The mixture A₅B in a two-dimensional trap, with Coulomb forces

Five bosons A of mass 1 and one particle B of mass 4 move in ℝ², each with p²/2m + ½mx² (ħ = ω = 1). A pair at distance r has V = 0.5/r for AA and V = 1.5/r for AB. E is the ground-state energy.

Bounds, including those on the pairs' levels, are rounded outwards (lower ones down, upper ones up). The gap and its percentage come from the printed numbers.

The total mass is 5 + 4 = 9. Post's identity makes H − 1 a sum of pair terms ½wp² + ½kr² + V, with k = mm′/9 and w = (m + m′)²/(9mm′). Bazley's projection certifies their levels.
pair | number | k | w | √(wk) | first order | level ≥
AA | 10 | 1/9 | 4/9 | 0.2222 | 0.2222 + 0.6267 | 0.6395
AB | 5 | 4/9 | 25/36 | 0.5556 | 0.5556 + 2.3780 | 1.9690
So E ≥ 1 + 10 × 0.6395 + 5 × 1.9690 = 17.2400.

The internal kinetic energy of A₅ can be reshared, since any normalized mix of pᵢ − P/N, pⱼ − P′/N′ and two species' relative momentum is conjugate to r, with P and P′ their total momenta. A share s from N bosons of total mass M gives like pairs w = 4s/M, and n unlike pairs √w = Σ√(s(N − 1)²/Mn) + √((M + M′)²/9MM′n). A gives 0.54 (was 5/9) to AA and 0.46 (was 4/9) to AB (0.31 s to optimize).
pair | w, rounded down | √(wk) | first order | level ≥
AA | 0.54 × 4/5 ≥ 0.43200 | 0.2191 | 0.2191 + 0.6311 | 0.6370
AB | [√(0.46 × 16/25) + √(9/100)]² ≥ 0.70995 | 0.5617 | 0.5617 + 2.3649 | 1.9740
Now E ≥ 1 + 10 × 0.6370 + 5 × 1.9740 = 17.2400.

From above take exp(−½Σar²), with a = 0.058 for AA and 0.13 for AB. A pair has ⟨r²⟩ = R and ⟨1/r⟩ = √(π/R), where R is its resistance in a network of conductances a. Modes within A have stiffness 5 × 0.058 + 1 × 0.13 = 0.42. Energies are rounded up.
pair | R | (1/2)a(1/m + 1/m′) | (1/2)kR | ⟨V⟩ | all such pairs
AA | 2/0.42 ≈ 4.762 | 0.0580 | 0.2646 | 0.4062 | 7.2880
AB | (4/5)/0.42 + 1/0.6500 ≈ 3.4432 | 0.0813 | 0.7652 | 1.4328 | 11.3965
With the centre of mass, E ≤ 19.6845.

So 17.2400 ≤ E ≤ 19.6845. The gap 2.4445 is 22% of the trial state's Σ|⟨V⟩| = 11.2, and resharing gained nothing. Gaussians of the unrounded widths overshoot the reshared levels by totals of 0.7916 for AA and 1.6355 for AB, leaving 0.0174 for the trial state's extra kinetic energy and rounding.

Scaling every V gives:
V for AB | A's share to AB | Post | reshared | upper
0.3/r | 0.42 | 9.129 | 9.130 | 9.350
6/r | 0.45 | 35.635 | 35.636 | 45.889